Squares of differential operators for a position-dependent mass

(a) On the line, with p = −i d/dx, let H = (1/2)px²p + p² + 2x⁴. Enclose E₀, the infimum of ⟨H⟩.
(b) As in (a), with H = 3px²p + p² + 2x⁴.
(c) As in (a), with H = 4px²p + p² + 2x⁴.

Bounds are rounded outwards (lower ones down, upper ones up). Gaps and percentages come from the rounded numbers as printed.

(a) H is real, so take ψ real. Products are reduced by parts: ∫fψψ′ = −½∫f′ψ².

The squares
  2‖x²ψ − (11/24)ψ‖² = ⟨2x⁴ − (11/6)x² + 121/288⟩
  (1/2)‖xψ′‖² = ⟨(1/2)px²p⟩
  ‖ψ′ + (4/3)xψ‖² = ⟨p² + (16/9)x² − 4/3⟩
  (1/18)‖xψ‖² = ⟨(1/18)x²⟩
add up to ⟨H − 263/288⟩, so E₀ ≥ 263/288 > 0.9131.

Mixing xψ′ into the squares does better:
  2‖x²ψ + (1/2)xψ′ − (1/40)ψ‖² = ⟨(1/2)px²p + 2x⁴ − (31/10)x² + 21/800⟩
  ‖ψ′ + (7/4)xψ‖² = ⟨p² + (49/16)x² − 7/4⟩
  (3/80)‖xψ‖² = ⟨(3/80)x²⟩
These add up to ⟨H − 1379/800⟩, so E₀ ≥ 1379/800 > 1.7237.

The state e^(−x²) has ⟨px²p⟩ = 3/4, ⟨p²⟩ = 1 and ⟨x⁴⟩ = 3/16, so E₀ ≤ 3/8 + 1 + 3/8 = 7/4 = 1.75.

So 1.7237 ≤ E₀ ≤ 1.7500, a gap of 1.8% of the height above the least value of H's Weyl symbol (1.49). Numerically (uncertified) E₀ ≈ 1.73719. On the same scale the lower bounds 0.9131 and 1.7237 miss it by 55% and 0.91%, and the upper by 0.86%.

(b) The squares
  2‖x²ψ − (1/2)ψ‖² = ⟨2x⁴ − 2x² + 1/2⟩
  3‖xψ′‖² = ⟨3px²p⟩
  ‖ψ′ + (7/5)xψ‖² = ⟨p² + (49/25)x² − 7/5⟩
  (1/25)‖xψ‖² = ⟨(1/25)x²⟩
add up to ⟨H − 9/10⟩, so E₀ ≥ 9/10 = 0.9.

Mixing xψ′ into the squares does better:
  2‖x²ψ + (39/32)xψ′ + (13/32)ψ‖² = ⟨(1521/512)px²p + 2x⁴ − (91/16)x² − 169/256⟩
  (15/512)‖xψ′ + (1/3)ψ‖² = ⟨(15/512)px²p − 5/768⟩
  ‖ψ′ + (19/8)xψ‖² = ⟨p² + (361/64)x² − 19/8⟩
  (3/64)‖xψ‖² = ⟨(3/64)x²⟩
These add up to ⟨H − 73/24⟩, so E₀ ≥ 73/24 > 3.04.

The state e^(−x²) has ⟨px²p⟩ = 3/4, ⟨p²⟩ = 1 and ⟨x⁴⟩ = 3/16, so E₀ ≤ 9/4 + 1 + 3/8 = 29/8 < 3.63.

So 3.04 ≤ E₀ ≤ 3.63, a gap of 31% of the height above the least value of H's Weyl symbol (1.92). Numerically (uncertified) E₀ ≈ 3.423. On the same scale the lower bounds 0.90 and 3.04 miss it by 131% and 20%, and the upper by 11%.

(c) The squares
  2‖x²ψ − (1/2)ψ‖² = ⟨2x⁴ − 2x² + 1/2⟩
  4‖xψ′‖² = ⟨4px²p⟩
  ‖ψ′ + (7/5)xψ‖² = ⟨p² + (49/25)x² − 7/5⟩
  (1/25)‖xψ‖² = ⟨(1/25)x²⟩
add up to ⟨H − 9/10⟩, so E₀ ≥ 9/10 = 0.9.

Mixing xψ′ into the squares does better:
  2‖x²ψ + (11/8)xψ′ + (1/2)ψ‖² = ⟨(121/32)px²p + 2x⁴ − (25/4)x² − 7/8⟩
  (7/32)‖xψ′ + (4/7)ψ‖² = ⟨(7/32)px²p − 3/56⟩
  ‖ψ′ + (5/2)xψ‖² = ⟨p² + (25/4)x² − 5/2⟩
These add up to ⟨H − 24/7⟩, so E₀ ≥ 24/7 > 3.42.

The state e^(−x²) has ⟨px²p⟩ = 3/4, ⟨p²⟩ = 1 and ⟨x⁴⟩ = 3/16, so E₀ ≤ 3 + 1 + 3/8 = 35/8 < 4.38.

So 3.42 ≤ E₀ ≤ 4.38, a gap of 47% of the height above the least value of H's Weyl symbol (2.03). Numerically (uncertified) E₀ ≈ 4.031. On the same scale the lower bounds 0.90 and 3.42 miss it by 154% and 30%, and the upper by 17%.